Pairing of 31 active electrons in Hückel levels of a truncated icosahedron: quasi-spin bounds

Above a frozen core, the model keeps five levels (h_u, t_1u, t_1g, h_g, t_2u) at ε = 0, 0.76, 1, 1.92, 2.06 (in model units), with room for 5, 3, 3, 5, 3 time-reversed pairs. Of the 31 electrons, one in h_g stays unpaired (seniority 1), and its fixed energy 1.92 is left out. With p_j pairs in level j, and S₊ = Σ S_j₊ creating a pair in any state,
H = 1.52 p₂ + 2 p₃ + 3.84 p₄ + 4.12 p₅ − G S₊S₋, G = 0.6.
Bound the lowest energy E in this sector.

Bounds are rounded outwards (lower ones down, upper ones up), and the terms that go into them to the safe side. Gaps come from the printed numbers, unless stated otherwise.

Blocking leaves Ω = 5, 3, 3, 4, 3 places for 15 pairs. The levels are quasi-spins 5/2, 3/2, 3/2, 2, 3/2, with S_j₊S_j₋ = p_j(Ω_j − p_j + 1). The Fermi sea p = (5, 3, 3, 4, 0) gives E ≤ 25.92 − 0.6·(5·1 + 3·1 + 3·1 + 4·1) = 16.92. The total quasi-spin is ≤ 9, so its Casimir gives S₊S₋ ≤ 15·4 = 60 and E ≥ 25.92 − 0.6·60 = −10.08. The state φ that attains 60 fills each level to 5/6, and has energy (5/6)·38.28 − 36 ≤ −4.10.

Hole pairs as bosons. The full levels have Σ 2ε_jΩ_j = 38.28, and S₊S₋ = S₋S₊ + 12. Since Ω_j − p_j ≥ S_j₋S_j₊/Ω_j, Cauchy–Schwarz shows that each of the 3 missing pairs takes away at most z, for any z > 4.12 with G Σ Ω_j/(z − 2ε_j) ≤ 1. At z = 13.166 that sum is 0.6·(5/13.166 + 3/11.646 + 3/11.166 + 4/9.326 + 3/9.046) < 1, so E ≥ 38.28 − 7.2 − 3·13.166 ≥ −8.42.

Schur complement. The state φ draws 15 of 18 places without replacement, so its energy variance is (15·3/17)·[128.8368/18 − (38.28/18)²] ≤ 6.975. Orthogonal to φ the quasi-spin is ≤ 8, so S₊S₋ ≤ 14·3 and H ≥ 25.92 − 0.6·42 = 0.72. The lower root of (−4.1 − E)(0.72 − E) = 6.975 gives E ≥ −5.27.

Two-level pieces. Write H as a sum of four pieces, each with one step of the spectrum and a share of G, so that E is at least the sum of their minima. With q pairs above level k, a piece is tridiagonal in q, for two quasi-spins that Perron–Frobenius makes maximal.
k | piece | quasi-spins | q | lowest ≥
1 | 1.52 q − 0.186 S₊S₋ | 5/2, 13/2 | 10 to 13 | 4.995
2 | 0.48 q − 0.072 S₊S₋ | 4, 5 | 7 to 10 | −0.431
3 | 1.84 q − 0.3 S₊S₋ | 11/2, 7/2 | 4 to 7 | −7.678
4 | 0.28 q − 0.042 S₊S₋ | 15/2, 3/2 | 0 to 3 | −1.866
Piece 1 has diagonal (6.83, 9.094, 12.102, 15.854) and off-diagonal −0.186·(√165, √192, √117). Shifted by −4.995, its pivots are 1.84, 0.988, 0.385, 0.35 > 0.
Piece 2 has diagonal (0.768, 1.104, 1.728, 2.64) and off-diagonal −0.072·(√192, √252, √180). Shifted by 0.431, its pivots are 1.20, 0.705, 0.306, 0.018 > 0.
Piece 3 has diagonal (−0.74, −1.3, −0.66, 1.18) and off-diagonal −0.3·(√165, √240, √189). Shifted by 7.678, its pivots are 6.94, 4.24, 1.92, 0.0023 > 0.
Summing all four, E ≥ −4.980.

Barta. No off-diagonal element of H is positive, so E is at least the least local energy Hψ/ψ of any ψ > 0. With the amplitude Π x_j^p_j on each placement of the 15 pairs, Hψ/ψ = Σ 2ε_j p_j − G[15 + (Σ p_j/x_j)(Σ (Ω_j − p_j) x_j)]. For x = 1, 0.8845, 0.8481, 0.7083, 0.6871, the five lowest of the 35 fillings p and the highest are
(5, 3, 3, 4, 0): 25.92 − 0.6·(15 + 17.5764·2.0613) ≥ −4.819
(5, 3, 0, 4, 3): 32.28 − 0.6·(15 + 18.4053·2.5443) ≥ −4.818
(2, 3, 3, 4, 3): 38.28 − 0.6·(15 + 18.9426·3) ≥ −4.817
(5, 3, 3, 3, 1): 26.2 − 0.6·(15 + 17.62·2.0825) ≥ −4.817
(5, 3, 3, 1, 3): 26.76 − 0.6·(15 + 17.7071·2.1249) ≥ −4.816
(3, 3, 3, 4, 2): 34.16 − 0.6·(15 + 18.4872·2.6871) ≥ −4.647
So E ≥ −4.819.

The projected BCS state (S₁₊ + 0.88 S₂₊ + 0.84 S₃₊ + 0.71 S₄₊ + 0.69 S₅₊)¹⁵|blocked⟩/15! has a squared norm of about 3.21, the t¹⁵ coefficient of (1 + t)⁵ (1 + 0.7744 t)³ (1 + 0.7056 t)³ (1 + 0.5041 t)⁴ (1 + 0.4761 t)³. It has ⟨p⟩ ≈ 4.42, 2.56, 2.53, 3.15, 2.33 and, from unrounded values, Σ 2ε_j⟨p_j⟩ ≤ 30.67045 and ⟨S₊S₋⟩ ≥ 59.01005, so E ≤ 30.67045 − 0.6·59.01005 ≤ −4.7355. Barta's least and greatest local energies Hψ/ψ for a converged ψ > 0 (35 components, 10 ms) give −4.7362 ≤ E ≤ −4.7361, with ⟨p⟩ ≈ 4.43, 2.57, 2.53, 3.15, 2.33. That upper bound is a gain of 21.6561 on the sea, of which this projected state misses 0.0028%.

The column G = 0.6 gives the gap from each lower bound above to −4.7361, as a share of that gain. The other two use their own gains, and retuned, unrounded bounds.
method | G = 0.15 | G = 0.6 | G = 2.4 | time
Casimir | 124% | 25% | 5.7% | <1 ms
bosons | 35% | 17% | 4.9% | 0.2 s
Schur | 83% | 2.5% | 0.025% | <1 ms
two-level pieces | 17% | 1.1% | 0.063% | 0.1 s
Barta | 5.4% | 0.38% | 0.021% | 50 ms